Spectral gap of a quantum graph with eight vertices and 15 wires

The wires are AB, AG, BD, DH, FG of length 1; AC, AE, CD, CH, EF, EH of length 2; AF, BH, DE, DG of length 3. The Hamiltonian is −d²/dx², with ψ continuous and outgoing slopes that add up to zero at each vertex, so λ₁ = 0. Bound the gap λ₂. How far does it rise when two vertices are merged?

Bounds are rounded outwards (lower ones down, upper ones up). Percentages and ratios come from the printed bounds.

No single cut disconnects the graph, so rearrangement compares it with a ring of the same length 29: λ₂ ≥ 4π²/841 ≥ 0.0469.

From above, take ψ linear on each wire, with A = 4, B = −3, C = −7, D = −5, E = 3, F = 11, G = 8, H = −7.

wire | ℓ | ∫ψ′² | ∫ψ | ∫ψ²
AB | 1 | 49 | 1/2 | 13/3
AC | 2 | 121/2 | −3 | 74/3
AE | 2 | 1/2 | 7 | 74/3
AF | 3 | 49/3 | 45/2 | 181
AG | 1 | 16 | 6 | 112/3
BD | 1 | 4 | −4 | 49/3
BH | 3 | 16/3 | −15 | 79
CD | 2 | 2 | −12 | 218/3
CH | 2 | 0 | −14 | 98
DE | 3 | 64/3 | −3 | 19
DG | 3 | 169/3 | 9/2 | 49
DH | 1 | 4 | −6 | 109/3
EF | 2 | 32 | 14 | 326/3
EH | 2 | 50 | −4 | 74/3
FG | 1 | 9 | 19/2 | 91
all | 29 | 979/3 | 3 | 2600/3

With its mean removed, λ₂ ≤ (979/3)/(2600/3 − 3²/29) = 28391/75373 ≤ 0.3767.

On all such functions, ∫ψ′² − 0.36∫ψ² has the diagonal (2.253, 1.733, 0.78, 1.967, 0.7533, 1.113, 1.733, 1.373) and the off-diagonals −1.06 for ℓ = 1, −0.62 for ℓ = 2 and −0.5133 for ℓ = 3. Of its pivots 2.25, 1.23, 0.541, −0.345, 4.24, 1.51, 2.84, 0.261, one is negative, so these functions' gap exceeds 0.36. The rest of a general ψ vanishes at the vertices, adds its energy without a cross term, and costs at least π²/9. By Cauchy–Schwarz, 1/λ₂ ≤ 1/0.36 + 9/π², so λ₂ ≥ 0.2710. Dividing the wires into equal elements, the same two arguments give:

length | nodes | lower | upper | width/upper | time
1 | 22 | 0.323 | 0.335 | 3.6% | 2 ms
1/2 | 51 | 0.3246 | 0.3274 | 0.86% | 5 ms
1/4 | 109 | 0.32503 | 0.32571 | 0.21% | 10 ms
1/8 | 225 | 0.32512 | 0.32530 | 0.055% | 50 ms

On a wire of length ℓ, a solution of energy k² is fixed by its end values, which allows an exact count. The number of levels below k² is Σ⌊kℓ/π⌋ plus the number of negative Gaussian pivots of the vertex matrix with diagonal Σ cot kℓ and off-diagonals −1/sin kℓ.

Here every kℓ is below π, so only the pivots count.

k | pivots, A to H | count
0.57022 | 3.90, 2.10, 0.936, −0.949, 5.73, 2.48, 4.59, 9.7×10⁻⁵ | 1
0.57023 | 3.90, 2.10, 0.936, −0.949, 5.73, 2.48, 4.59, −0.00035 | 2

The count alone gives 0.325150 ≤ λ₂ ≤ 0.325163, and its lower bound is 6.9 times the first one.

Merging is one constraint, so the new gap lies between λ₂ and λ₃. The same count gives λ₃ ≤ 0.5215, and is repeated for seven of the 28 pairs, starting where the trial ψ differs most.

merged | trial ψ at its vertices | new λ₂ ≥ | new λ₂ ≤ | change of midpoint
C with F | −7, 11 | 0.46639 | 0.46640 | +43%
G with H | 8, −7 | 0.45343 | 0.45344 | +39%
A with H | 4, −7 | 0.42107 | 0.42108 | +29%
A with D | 4, −5 | 0.39716 | 0.39717 | +22%
A with F | 4, 11 | 0.36944 | 0.36945 | +14%
B with C | −3, −7 | 0.33120 | 0.33121 | +1.9%
C with D | −7, −5 | 0.32704 | 0.32705 | +0.58%

Among these, the largest rise is 43%, for C with F.